Boundary terms in a cluster bound for the extended Hubbard model on a chain with triangles, hexagons and four sites per cell at n = 1

Spin-½ electrons move on an infinite one-dimensional lattice with sites A, B, C and D in each cell. Each cell's bonds, with the far end's cell offset in brackets, are of four types:
  α: A–B, A–C
  β: B–D, C–D(1)
  γ: B–C(1)
  δ: C–B(1)
Coordination numbers are 2 for A and D, and 4 for B and C.

  H = Σ_bonds [−t T_ij + V q_i q_j] + Σ_sites (U/2) q_i²,

with T_ij = Σ_σ (c†_iσ c_jσ + h.c.) and q_i = n_i − 1. Here t = 1, V = 3 and U = 1. There is n = 1 electron per site, and e is the ground-state energy per site.

Take the cluster A0 B0 C0 B1 C1 D1, with sites numbered 1 to 6 in that order. Sites are named by position, so B1 is site B of cell 1. Which equalities between the means of equivalent operators raise its lower bound on e most, once the weights of H's own terms are optimized?

Bounds are rounded outwards (lower ones down, upper ones up). Gaps and percentages come from the printed numbers.

Averaging a ground state over the lattice's symmetries keeps its energy and gives equivalent terms equal means. The equivalent sites are B ~ C. So if a cluster operator h has the same total coefficient, for each type of term, as one cell of H − μ Σ q_i, then 4e = ⟨h⟩, which is at least the lowest level λ of h over all sectors of particle number and Sᶻ. Each bound has its own best μ, and a cluster's means refer to a mixture of the lowest states of h with the right density. The cluster has the bonds α 12 13, β 36 46, γ 25, δ 34. Equal weights give
  h = −(T_12 + T_13 + T_25 + T_34 + T_36 + T_46) + 0.5(q_1² + q_6²) + 0.25(q_2² + q_3² + q_4² + q_5²) + 3(q_1 q_2 + q_1 q_3 + q_2 q_5 + q_3 q_4 + q_3 q_6 + q_4 q_6) − μ[(q_1 + q_6) + 0.5(q_2 + q_3 + q_4 + q_5)],
and e ≥ −3.2126 at μ ≈ −0.05. The largest sector has 400 states. Some of the means that should agree are (uncertified)
  q_2² 0.910, q_3² 0.853, q_4² 0.557, q_5² 0.936;
  q_1 q_2 −0.873, q_1 q_3 −0.816;
  T_36 0.564, T_46 0.999;
  q_3 q_6 −0.374, q_4 q_6 −0.070.
The optimized weights, at μ = −0.33, round to
  h = −0.99 T_12 − 1.01 T_13 − 1.58 T_36 − 0.42 T_46 − T_25 − T_34 + 0.5 q_1² − 0.3 q_2² − 0.97 q_3² − 0.38 q_4² + 2.65 q_5² + 0.5 q_6² + 2.96 q_1 q_2 + 3.04 q_1 q_3 + 2.84 q_3 q_6 + 3.16 q_4 q_6 + 3 q_2 q_5 + 3 q_3 q_4 + 0.33 q_1 + 0.13 q_2 + 0.33 q_3 + 0.01 q_4 + 0.19 q_5 + 0.33 q_6.
With 0, 1, 2, … electrons the lowest levels are about 18.68, 9.47, 0.10, −6.41, −12.14, −12.442, −12.433, −12.435, −11.22, −5.27, 1.57, 11.65, 21.32. The proved minimum gives e ≥ −12.4424/4 = −3.1106. A separate certificate, not shown, has less rounded coefficients, and its own minimum over all particle numbers gives −3.1097.

Upper bounds come from trial states. Uncorrelated sites, filled at random so as to minimize just the on-site terms, have energy 0. A Hartree–Fock state in a doubled cell (local spins up to 0.47, hardly any net spin, densities that differ by up to 1.93 on equivalent sites) gives e ≤ −2.8669. Matrix-product states of bond dimension 16, 40 and 100 give e ≤ −2.8678, −2.8683 and −2.8686. A gap is the distance from a lower bound to −2.8686, relative to the energy 2.8686 gained over the uncorrelated sites.

If operators F and G are equivalent in the lattice, a multiple of F − G may be added to h, and the best one forces ⟨F⟩ = ⟨G⟩. We write X_ij = Σ_σ (c†_iσ c_jσ + h.c.)(n_i,−σ − ½) and Y_ij = Σ_σ (c†_iσ c_jσ + h.c.)(n_i,−σ − n_j,−σ)². For the five types of operator whose means disagree most, among simple ones on up to three orbitals, imposing just the most violated relation gives
  q_5 T_34 − q_2 T_34, with mean 0.147: e ≥ −3.1078;
  Y_36 − Y_46, with mean 0.068: e ≥ −3.1026;
  q_2 T_56 − q_5 T_26, with mean 0.063: e ≥ −3.1093;
  X_43 − X_34, with mean 0.059: e ≥ −3.1084;
  q_3 T_26 − q_4 T_56, with mean 0.058: e ≥ −3.1094.
Each step below makes such trials and keeps the best, reoptimizing all coefficients. An arrow is a translation, and ~ another symmetry.
step | F | G | their sites | ⟨F⟩, ⟨G⟩ before | both after | lower bound | its rise as a share of the starting gap
1 | Y_36 | Y_46 | C0 D1 ~ B1 D1 | 0.177, 0.109 | 0.150 | −3.1026 | 2.9%
2 | q_4 T_36 | q_3 T_46 | B1 C0 D1 ~ C0 B1 D1 | −0.030, −0.111 | −0.050 | −3.1013 | 0.5%
3 | q_5 T_34 | q_2 T_34 | C1 C0 B1 ~ B0 C0 B1 | 0.052, −0.057 | −0.003 | −3.0999 | 0.6%
4 | T_56 | T_26 | C1 D1 ~ B0 D1 | 0.016, −0.034 | −0.024 | −3.0997 | 0.1%
5 | q_5 T_23 | q_2 T_45 | C1 B0 C0 ~ B0 B1 C1 | 0.036, −0.008 | 0.031 | −3.0977 | 0.8%
6 | X_45 | X_23 | B1 C1 → B0 C0 | 0.017, −0.012 | −0.007 | −3.0957 | 0.8%
7 | q_4 T_56 | q_3 T_26 | B1 C1 D1 ~ C0 B0 D1 | 0.065, −0.025 | −0.002 | −3.0947 | 0.4%
8 | q_2 q_4 | q_3 q_5 | B0 B1 ~ C0 C1 | −0.669, −0.697 | −0.693 | −3.0936 | 0.5%
9 | T_35 | T_24 | C0 C1 ~ B0 B1 | −0.014, −0.057 | −0.037 | −3.0931 | 0.2%

At step 8 the largest mismatch, 0.035 between q_4 T_35 and q_3 T_24, would have gained 0.0003, against 0.0011 for the one kept.

Optimizing the weights of H's terms imposes 10 relations and gives −3.1097. Whole families, with S_i the spin at i, P_ij = c†_i↑ c†_i↓ c_j↓ c_j↑ + h.c., S_ij = ½ c†_i σ c_j + h.c. (σ being the Pauli matrices) and R_kij = c†_k↑ c†_k↓ (c_i↓ c_j↑ + c_j↓ c_i↑) + h.c., add to that:
family | more relations | lower bound | share of that gap closed
+ q_k T_ij | 15 | −3.0979 | 4.9%
+ q_i² q_j² | 5 | −3.1000 | 4.0%
+ Y_ij | 5 | −3.1022 | 3.1%
+ q_i q_j | 3 | −3.1036 | 2.5%
+ q_k² T_ij | 15 | −3.1040 | 2.4%
+ q_i q_j² | 13 | −3.1050 | 1.9%
+ X_ij | 13 | −3.1056 | 1.7%
+ q_k² S_i·S_j | 15 | −3.1062 | 1.5%
+ S_i·S_j | 5 | −3.1069 | 1.2%
+ q_k S_i·S_j | 15 | −3.1075 | 0.9%
+ q_k q_i q_j | 4 | −3.1081 | 0.7%
+ S_k·S_ij | 15 | −3.1086 | 0.5%
+ R_kij | 15 | −3.1089 | 0.3%
+ T_ij | 3 | −3.1089 | 0.3%
+ the families on up to two orbitals together | 52 | −3.0864 | 10%
The first eight families' largest mismatches at the optimized weights are q_5 T_34 0.073 against q_2 T_34 −0.074; q_3² q_6² 0.148 against q_4² q_6² 0.128; Y_36 0.177 against Y_46 0.109; q_5 q_6 0.025 against q_2 q_6 −0.031; q_3² T_24 −0.013 against q_4² T_35 −0.066; q_4 q_6² 0.016 against q_3 q_6² −0.019; X_43 0.033 against X_34 −0.026; q_5² S_4·S_6 −0.002 against q_2² S_3·S_6 −0.012.
The family P_ij, with five relations, gains next to nothing alone and has no row. The last row took 3 s from a warm start, and the nine chosen relations reach 71% of its gain over their starting point.

The gap 0.2178 of the best bound splits among the terms of H by the difference of their uncertified means:
term | coefficient per site | mean in the bound | in the best trial state | part of the gap
q_i² on A | 0.125 | 0.9518 | 0.9658 | 0.002
q_i² on B and C | 0.25 | 0.8561 | 0.9379 | 0.020
q_i² on D | 0.125 | 0.1959 | 0.0563 | −0.017
T_ij on α bonds | −0.5 | 0.4040 | 0.3625 | 0.021
q_i q_j on α bonds | 1.5 | −0.8196 | −0.9196 | −0.150
T_ij on β bonds | −0.5 | 0.6176 | 0.3300 | 0.144
q_i q_j on β bonds | 1.5 | −0.0983 | −0.0267 | 0.107
T_ij on γ bonds | −0.25 | 1.0071 | 0.2764 | 0.183
q_i q_j on γ bonds | 0.75 | −0.8342 | −0.8856 | −0.039
T_ij on δ bonds | −0.25 | 0.5175 | 0.2752 | 0.061
q_i q_j on δ bonds | 0.75 | −0.7326 | −0.8841 | −0.114

Result: −3.0864 ≤ e ≤ −2.8686, a gap of 7.6%. The lower bound comes from adding the families on up to two orbitals together, by a separate certificate that is not shown.